Second-order bounds on the spin population of Mg in MgGa

MgGa has a bond of 2.89 Å, with z pointing from Mg to Ga. Ĥ is the Coulomb Hamiltonian of 5 electrons (38 more are frozen) in 8 orbitals: 10σ² 11σ² 5π¹ of Hartree–Fock (ROHF) in cc-pVTZ, and the 5 virtual combinations closest to the ANO-RCC-MB space. Its rounded integrals define a finite-basis problem, not the continuum one. Energies are in Eh, with totals counted from E(ROHF) = −2122.869 Eh. The spin-averaged Fock levels are 10σ −0.443 (80% on Ga), 11σ −0.251 (71% on Mg), 5π −0.071/0.027, 12σ 0.024 (54% on Mg), 6π 0.094/0.108 and 13σ 0.219 (55% on Mg). Percentages are uncertified weights of orbitals on atoms and, below, of vectors in excitations i → a of the ROHF determinant (only the largest are listed).

ψ is the lowest of 252 ²B₁ states (in C₂v), and A is the spin population of Mg, n↑ − n↓ on that atom for the largest S_z. Operators are projected on these states. Atomic orbitals are the valence ANO-RCC-MB functions, projected on the active orbitals and Löwdin-orthogonalized. Enclose ⟨A⟩ in ψ with a width quadratic in the error of the trial states φ: Ritz vectors in the Hartree–Fock determinant's Krylov spaces. A sharp floor under the second level may be used. Bounds are rounded outwards. Widths are taken from the printed bounds; other table entries, intermediate steps and diagnostics use unrounded values.

As exceptions, shares of the width and ratios quoted in the text come from the printed numbers. The bound s on the sine of φ's angle to ψ is rounded up.

The one-electron matrix of n↑ has the rounded eigenvalues 0 (×4), 1 (×4). Filling the unrounded ones from either end with 3 up spins and 2 down spins gives A₋ = −2 ≤ A ≤ A₊ = 3. The second ²B₁ level (39% 11σ → 12σ), rounded down, is β = 0.027. A verified Cholesky factorization of Ĥ − β plus a rank-one term proves that only ψ lies below it (this step needs the whole matrix, and is not timed below). Let E and a be the means in φ, r = (Ĥ − E)φ, σ = ‖r‖ and f = (A − a)φ. By Temple and Eckart, the sine of φ's angle to ψ is at most s = σ/√(σ² + (β − E)²).

For x ⊥ φ, subtracting [Ĥ, |x⟩⟨φ| − |φ⟩⟨x|] from A leaves ⟨A⟩ unchanged since ψ is an eigenstate (the hypervirial theorem). In φ, the mean becomes a′ = a − 2⟨r, x⟩ and the spread ρ = ‖f − Kx‖, where K is Ĥ − E projected off φ. Splitting ψ along and across φ then puts ⟨A⟩ between a′ ∓ 2sρ + s²(A∓ − a′ ∓ 2σ‖x‖), and solving Kx ≈ f removes the term linear in s.

Krylov 8 has E = −0.0515 and σ = 0.004971, so s = 0.004971/√(0.004971² + 0.0785²) < 0.0633. It has a = 0.1436, ‖f‖ = 0.5665 and ⟨r, f⟩ = −0.000379. On f, K has mean 0.18437 and root mean square 0.24919, so the best multiple is x = (0.18437/0.24919²) f = 2.97 f, with ρ = 0.5665×√(1 − (0.18437/0.24919)²) ≈ 0.381. With x minimizing ρ among m vectors f, Kf, …:
m | ms | ρ | ‖x‖ | a′ | 2sρ | lower | upper
0 | – | 0.567 | 0 | 0.1436 | 0.0717 | 0.06 | 0.23
1 | 0.7 | 0.381 | 1.68 | 0.1459 | 0.0482 | 0.08 | 0.21
2 | 3 | 0.226 | 3.90 | 0.1500 | 0.0285 | 0.112 | 0.191
4 | 4 | 0.102 | 5.33 | 0.1527 | 0.0129 | 0.130 | 0.178
8 | 6 | 0.0129 | 5.84 | 0.1535 | 0.00163 | 0.143 | 0.167
16 | 8 | 0.000323 | 5.85 | 0.1535 | 4.09×10⁻⁵ | 0.144 | 0.166

At m = 16 the bounds are 0.1535 − 4.09×10⁻⁵ − 0.00400×(2.153 + 0.058) and 0.1535 + 4.09×10⁻⁵ + 0.00400×(2.847 + 0.058). The two terms in ρ are then 0.37% of the width, against 84% at m = 0. The last x is 48% 5π → 6π, 28% 11σ → 12σ and 10% 11σ 5π → 12σ 6π, and its largest contributions to a′ − a are 0.010 (5π → 6π), −0.0033 (11σ → 12σ) and 0.0012 (11σ 5π → 12σ 6π).

Diagonalization gives 0.15372, from which these errors are counted. Each row uses the first m within 15% of its best width, and the last column divides its width by 0.0273, the distance from ROHF's 0.1264 to the uncertified true 0.1537 (A₋ or A₊ marks a bound no better than that):
φ | dimension | σ | s | error of a | of the last a′ | width at m = 0 | m used | lower | upper | relative width
ROHF | 1 | 0.152 | 0.985 | −0.027 | 0.036 | 5.0 | 0 | A₋ | A₊ | 180
Krylov 2 | 2 | 0.0661 | 0.690 | −0.033 | −0.0049 | 4.0 | 1 | −1.5 | 2.1 | 130
Krylov 4 | 4 | 0.0217 | 0.271 | −0.028 | −0.0037 | 0.95 | 8 | −0.04 | 0.39 | 16
Krylov 6 | 6 | 0.0111 | 0.141 | −0.020 | −0.0015 | 0.42 | 8 | 0.10 | 0.22 | 4.4
Krylov 8 | 8 | 0.00497 | 0.0633 | −0.010 | −0.00027 | 0.17 | 16 | 0.144 | 0.166 | 0.81
Krylov 12 | 12 | 0.000855 | 0.0109 | −0.0020 | −3.4×10⁻⁶ | 0.027 | 16 | 0.15345 | 0.15406 | 0.022

For ROHF the commutator gains less than 15%. From Krylov 2 to Krylov 12, s falls 63-fold, the plain width 150-fold and the corrected one 5900-fold. The ROHF value, 0.126433, is first excluded by Krylov 8, and Krylov 12 proves that correlation in this space raises ⟨A⟩ by 0.02701 to 0.02763. ⟨A⟩ is positive, as Krylov 6 is the first to prove. Of the uncertified shift, 0.0273, changes of spin occupation (chiefly 10σ +0.004, 11σ +0.007, 5π −0.034 and 6π +0.023) supply 0.0219. The other 0.0054 is off-diagonal, A_pq times the spin density matrix, with its largest terms from 11σ–12σ (2×0.332×(−0.0628) ≈ −0.042), 5π–6π (2×0.332×0.0610 ≈ 0.041) and 11σ–13σ (2×0.167×0.0219 ≈ 0.0073).

Changing Mg–Ga from 2.89 Å, with new orbitals, Krylov 12 gives:
Mg–Ga | ROHF | range | s | m | ρ | a′ | lower | upper
2.50 Å | 0.218 | [−2, 3] | 0.011 | 16 | 0.00026 | 0.22254 | 0.22227 | 0.22287
3.40 Å | 0.05 | [−2, 3] | 0.0093 | 16 | 0.00021 | 0.06128 | 0.06110 | 0.06154
3.90 Å | 0.019 | [−2, 3] | 0.0052 | 16 | 0.00010 | 0.01854 | 0.01848 | 0.01862
4.60 Å | 0.005 | [−2, 3] | 0.0022 | 16 | 1.7×10⁻⁵ | 0.003564 | 0.003554 | 0.003579

So ⟨A⟩ falls at each step from 2.50 Å to 4.60 Å.